A particle in a heptomino

· A B C D
E F G · ·

A to G are unit squares. Bound the lowest eigenvalue λ of the continuum −∇² in the lettered region, with ψ = 0 on its walls. Then bound the probabilities of some well-occupied squares.

Bounds, including those on probabilities, are rounded outwards (lower ones down, upper ones up). Gaps and the probabilities' ranges come from the printed bounds.

Enlarging the region lowers λ, so the enclosing 5×2 box gives λ ≥ π²(1/25 + 1/4) ≥ 2.862. Rounding it into a disc of the same area 7 also lowers it (Faber–Krahn), so λ ≥ 2.4048²π/7 ≥ 2.595. Along a wall-to-wall chord of length ℓ, the kinetic energy is at least π²/ℓ² per unit probability. Summed over the axis-parallel chords through a point, 1/ℓ² is 1/16 + 1/4 = 5/16 in A and B; 1/9 + 1/4 = 13/36 in F and G; 1/16 + 1 = 17/16 in C and D; 1/9 + 1 = 10/9 in E. So λ ≥ 5π²/16 ≥ 3.084.

The inscribed 2×2 rectangle ABFG gives λ ≤ π²/2 ≤ 4.935. A better trial state mixes the normalized ground states of three rectangles, each extended by zero: u₁ on ABFG (2×2, level 4.935), u₂ on ABCD (4×1, level 10.49) and u₃ on EFG (3×1, level 10.97). Where they overlap, (∫uᵢuⱼ, ∫∇uᵢ·∇uⱼ) is (0.360, 1.12) for u₁u₂; (0.486, 1.74) for u₁u₃. These are rounded to the safe side, and ψ = 10u₁ + u₂ + u₃ has ∫ψ² ≥ 118.92 and ∫|∇ψ|² ≤ 572.16, so λ ≤ 4.812.

Hersch's method gives each shared edge its own number p, and adds p∫ψ² over that edge to the energy on one side and −p∫ψ² on the other, which changes nothing in total. Each square then separates into intervals with these Robin coefficients at their ends (∞ at walls), and λ is at least the lowest square's level. The table gives each interval's two coefficients and its ground state, with rounded constants and coordinates measured within the square, and adds up the exact levels, each rounded down.

square | x ends: ground state | y ends: ground state | level ≥
A | (∞, 0): sin(πx/2) | (−0.3, ∞): sin(1.35(1−y)) | 2.46 + 1.82 = 4.28
B | (0, 2.3): cos(1.12x) | (0.3, ∞): sin(1.74(1−y)) | 1.25 + 3.03 = 4.28
C | (−2.3, 2.4): sinh(2.30(1−x) + 1.9) | (∞, ∞): sin(πy) | −5.29 + 9.86 = 4.57
D | (−2.4, ∞): sinh(2.36(1−x)) | (∞, ∞): sin(πy) | −5.56 + 9.86 = 4.30
E | (∞, −2.4): sinh(2.36x) | (∞, ∞): sin(πy) | −5.56 + 9.86 = 4.30
F | (2.4, 0): cos(1.13(1−x)) | (∞, 0.3): sin(1.74y) | 1.27 + 3.03 = 4.30
G | (0, ∞): cos(πx/2) | (∞, −0.3): sin(1.35y) | 2.46 + 1.82 = 4.28

Hence λ ≥ 4.28, set by A, B and G. Subdividing tightens this. Each row below uses the optimal p on its grid for the lower bound, and Rayleigh–Ritz with piecewise biquadratic functions for the upper one. Graded parts grow as 1:3:5:… from both ends.

parts per side | numbers p | functions | lower | upper | gap/upper | time
1 | 7 | 15 | 4.30 | 4.59 | 6.3% | 7 ms
2 equal | 42 | 85 | 4.37 | 4.53 | 3.5% | 10 ms
4 equal | 196 | 393 | 4.442 | 4.514 | 1.6% | 30 ms
8 equal | 840 | 1681 | 4.476 | 4.508 | 0.71% | 80 ms
8 graded | 840 | 1681 | 4.490 | 4.506 | 0.36% | 80 ms
16 graded | 3472 | 6945 | 4.5003 | 4.5048 | 0.10% | 0.4 s

The certificate's 4.28 closes 84% of the gap between the chords' 3.084 and the upper bound 4.5048.

Add a potential ±v where the ground state has probability P. As a trial state it gives λ(±v) ≤ λ ± vP, so with λ ≤ 4.5048, Hersch's lower bounds on λ(+v) and λ(−v) confine P.

place | v | λ(+v) ≥ | λ(−v) ≥ | proved range of P | best trial state
B | 0.5 | 4.6260 | 4.3586 | 24.2% to 29.3% | 26.7%
F | 0.5 | 4.6255 | 4.3590 | 24.1% to 29.2% | 26.6%
G | 0.5 | 4.6064 | 4.3814 | 20.3% to 24.7% | 22.5%
A | 0.5 | 4.6063 | 4.3815 | 20.3% to 24.7% | 22.5%